Choosing moments to bound the energy of a nine-site piece of the triangular lattice in the attractive Hubbard model

The sites, with one orbital each, lie on a triangular grid:

 1   2       3
   4   5   6   7
 8       9

The 12 nearest-neighbour bonds are 1–2, 4–5–6–7, 1–4, 2–4, 2–5, 3–6, 3–7, 4–8, 5–9 and 6–9. The Hamiltonian is H = −t Σ hᵢⱼ + U Σ nᵢ↑nᵢ↓, where hᵢⱼ = Σσ (c†ᵢσ cⱼσ + h.c.) hops along a bond. Here t = 1 and U = −2, so energies are in units of t.

E₀ is the lowest energy of this finite lattice model with seven electrons. Which of 12 families of constraints raise a lower bound on it most cheaply?

Bounds are rounded outwards (lower ones down, upper ones up), and in the table of candidates, shares between 1.5% and 2% are rounded down. Unless stated otherwise, gaps and percentages come from the printed numbers.

The one-electron levels are −3.030, −2.170, −0.865, −0.311, 0.579, 1, 1.316, 1.481 and 2, so seven free electrons leave an open shell, with one in the orbital at −0.311, at a total of −12.44. With the interaction, the best determinant found gives E₀ ≤ −15.0854, and a Lanczos vector of spin 1/2 over 10,584 determinants gives E₀ ≤ −15.4834. Their difference, 0.3980, serves as the correlation energy.

A ground state chosen with total Sᶻ = ½ makes the matrix ⟨A†B⟩ positive semidefinite for A, B in any list of operators, and has ⟨A†(Σnᵢ − 7)⟩ = ⟨A†(Sᶻ − ½)⟩ = 0, so the least ⟨H⟩ under these conditions is a lower bound. The first list has 1, cᵢσ, nᵢ, nᵢ↑nᵢ↓, cᵢ↑cᵢ↓, the spins Sᵢ and their adjoints. Averaging over the symmetry (3↔7) leaves 398 unknown moments, and the bound is −18.4427, which up to rounding is the free value plus U for three pairs. No state has the optimal moments found. They make site 5 empty, single and double with probabilities p₀ = 0.5891, p₁ = 0.0002 and p₂ = 0.4107, for which Cauchy–Schwarz limits √(⟨h₂₅⟩² + ⟨h₄₅⟩² + ⟨h₅₆⟩² + ⟨h₅₉⟩²) to √(8p₁)(√p₀ + √p₂) = 0.06, yet they have √(0.687² + 0.581² + 0.868² + 1.442²) = 1.91.

At site 2 the equations of motion are
  [c₂↑, H] = −c₁↑ − c₄↑ − c₅↑ − 2n₂↓c₂↑,
  [n₂↓c₂↑, H] = −2n₂↓c₂↑ − (n₂↓c₁↑ − S⁻₂c₁↓ + c†₁↓c₂↑c₂↓) − (n₂↓c₄↑ − S⁻₂c₄↓ + c†₄↓c₂↑c₂↓) − (n₂↓c₅↑ − S⁻₂c₅↓ + c†₅↓c₂↑c₂↓).
They suggest some of these 12 candidates, each taken together with adjoints, spin-rotated images and i ↔ j:
- Hubbard operators: nᵢ↓cᵢ↑ on the 9 sites
- bond hops: c†ᵢσ cⱼσ′ on the 12 bonds
- bond pairs: cᵢσ cⱼσ′ on the 12 bonds
- spin-dressed electrons: Sᶻᵢcⱼ↑ + S⁻ᵢcⱼ↓ on the 12 bonds
- charge-dressed electrons: nᵢcⱼ↑ on the 12 bonds
- pair-dressed holes: c†ⱼ↓cᵢ↑cᵢ↓ on the 12 bonds
- electron triples: cᵢ↑cᵢ↓cⱼ↑ on the 12 bonds
- assisted hops: Σσ (nᵢ,−σ − ½)c†ᵢσ cⱼσ on the 12 bonds
- distant pair dressings: c†ₖ↓cᵢ↑cᵢ↓ on the 12 pairs i, k two bonds apart
- distant pairs: cᵢσ cₖσ′ on the 12 pairs i, k two bonds apart
- two-site density matrices: ρ ⪰ 0 on the 12 bonds
- three-site density matrices: ρ ⪰ 0 on the 17 connected triples

Each round tries every candidate left. The table gives the share of the remaining gap that it closes, and in brackets the moments that it adds. Of those that close at least 2% and a third of the round's largest share, the best per added moment is kept. A row ends when its family is kept, and too large means over 3500 moments. Nothing tried in round 6 reaches 2%, so we stop there. Figures for sets whose bounds aren't printed use unrounded values.

candidate | round 1 | round 2 | round 3 | round 4 | round 5 | round 6
Hubbard operators | 85% (172) | 78% (108)
bond hops | 83% (1036) | 67% (994) | 20% (994) | 19% (884) | too large | too large
bond pairs | 0% (470) | 12% (428) | 1.5% (428) | 1% (384) | 2% (319) | 1% (319)
spin-dressed electrons | 62% (733) | 28% (669) | 32% (906) | 39% (1396) | too large | too large
charge-dressed electrons | 0% (679) | 17% (615) | 39% (831)
pair-dressed holes | 0% (625) | 29% (583) | 35% (841) | 53% (1283)
electron triples | 0% (563) | 1.6% (519) | 0% (519) | 0.1% (431) | 3% (228)
assisted hops | 53% (893) | 14% (829) | 1% (819) | <0.1% (754) | <0.1% (689) | too large
distant pair dressings | 0% (602) | 1.5% (602) | 19% (810) | 27% (1403) | too large | too large
distant pairs | 0% (450) | 0% (450) | 0% (410) | 0% (410) | 0.2% (328) | 0.1% (328)
two-site density matrices | 54% (64)
three-site density matrices | 81% (2530) | 59% (2466) | 41% (2406) | 43% (2063) | too large | too large

round | added | moments | largest block | seconds for the kept set | E₀ ≥ | gap/correlation energy
1 | two-site density matrices | 462 | 23 | 0.2 | −16.8590 | 346%
2 | Hubbard operators | 570 | 23 | 0.4 | −15.7910 | 77%
3 | charge-dressed electrons | 1401 | 37 | 1.8 | −15.6713 | 47%
4 | pair-dressed holes | 2684 | 58 | 7.8 | −15.5717 | 22%
5 | electron triples | 2912 | 58 | 9.6 | −15.5693 | 22%

The pair-dressed holes work together with the two-site density matrices: they raise the bound by under 0.001 in round 1, but by 0.400 in round 2. Once the Hubbard operators are in, the gain from bond hops falls from 0.921 to 0.061. Leaving one family out of the final set multiplies its gap by 1.04 (two-site density matrices), 8.8 (Hubbard operators), 1.77 (charge-dressed electrons), 2.2 (pair-dressed holes) and 1.03 (electron triples).

Here are some uncertified moments of the optima found, beside the symmetry-averaged trial state's.

moment | round 1 | round 2 | round 5 | trial state
⟨n₁⟩ | 0.633 | 0.610 | 0.541 | 0.523
⟨n₂⟩ | 0.722 | 0.701 | 0.683 | 0.664
⟨n₃⟩ | 0.750 | 0.722 | 0.745 | 0.768
⟨n₄⟩ | 0.835 | 0.843 | 0.831 | 0.833
⟨n₅⟩ | 0.803 | 0.775 | 0.796 | 0.808
⟨n₁↑n₁↓⟩ | 0.191 | 0.174 | 0.117 | 0.095
⟨n₂↑n₂↓⟩ | 0.254 | 0.192 | 0.160 | 0.139
⟨n₃↑n₃↓⟩ | 0.244 | 0.208 | 0.205 | 0.211
⟨n₄↑n₄↓⟩ | 0.301 | 0.225 | 0.213 | 0.210
⟨n₅↑n₅↓⟩ | 0.314 | 0.221 | 0.211 | 0.208
⟨h₁₂⟩ | 1.010 | 1.038 | 1.039 | 1.052
⟨h₁₄⟩ | 0.846 | 0.886 | 0.877 | 0.870
⟨h₂₄⟩ | 0.902 | 0.920 | 0.935 | 0.959
⟨h₂₅⟩ | 0.979 | 0.821 | 0.806 | 0.775
⟨h₃₆⟩ | 1.000 | 0.972 | 0.973 | 0.964

The mean occupations per one-electron orbital, each rounded on its own, are:

level | round 1 | round 2 | round 5 | trial state
−3.030 | 1.990 | 1.980 | 1.974 | 1.970
−2.170 | 1.985 | 1.958 | 1.952 | 1.953
−0.865 | 1.724 | 1.511 | 1.643 | 1.742
−0.311 | 1.104 | 1.242 | 1.217 | 1.165
0.579 | 0.078 | 0.148 | 0.070 | 0.038
1.000 | 0.085 | 0.049 | 0.051 | 0.046
1.316 | 0.014 | 0.046 | 0.042 | 0.036
1.481 | 0.006 | 0.044 | 0.032 | 0.028
2.000 | 0.014 | 0.021 | 0.020 | 0.022

With the multipliers checked in interval arithmetic, the families kept give −15.5693 ≤ E₀ ≤ −15.4834. For other values of U, here is the bracket with the first list and Hubbard operators, and the share of it that one more family closes. Families that would need 1800 moments or more in the original model are left out.

U | −8 | 1 | 2 | 4 | 8 | 16
E₀ ≤ | −29.573 | −11.308 | −10.389 | −9.059 | −7.613 | −6.490
E₀ ≥ | −31.060 | −11.388 | −10.623 | −9.577 | −8.420 | −7.471
bond hops | 14% | 24% | 25% | 24% | 19% | 16%
bond pairs | 0% | 0% | 0% | 0% | 0% | 0.1%
spin-dressed electrons | 18% | 72% | 73% | 71% | 68% | 67%
charge-dressed electrons | 34% | 55% | 47% | 37% | 32% | 34%
pair-dressed holes | 35% | 42% | 34% | 24% | 16% | 11%
electron triples | 0% | 0% | 0% | 0% | 0% | 0%
assisted hops | 7% | 9% | 12% | 16% | 23% | 34%
distant pair dressings | 12% | 24% | 18% | 15% | 13% | 9%
distant pairs | 0% | 0% | 0% | 0% | 0% | 0%
two-site density matrices | 27% | 30% | 27% | 24% | 26% | 29%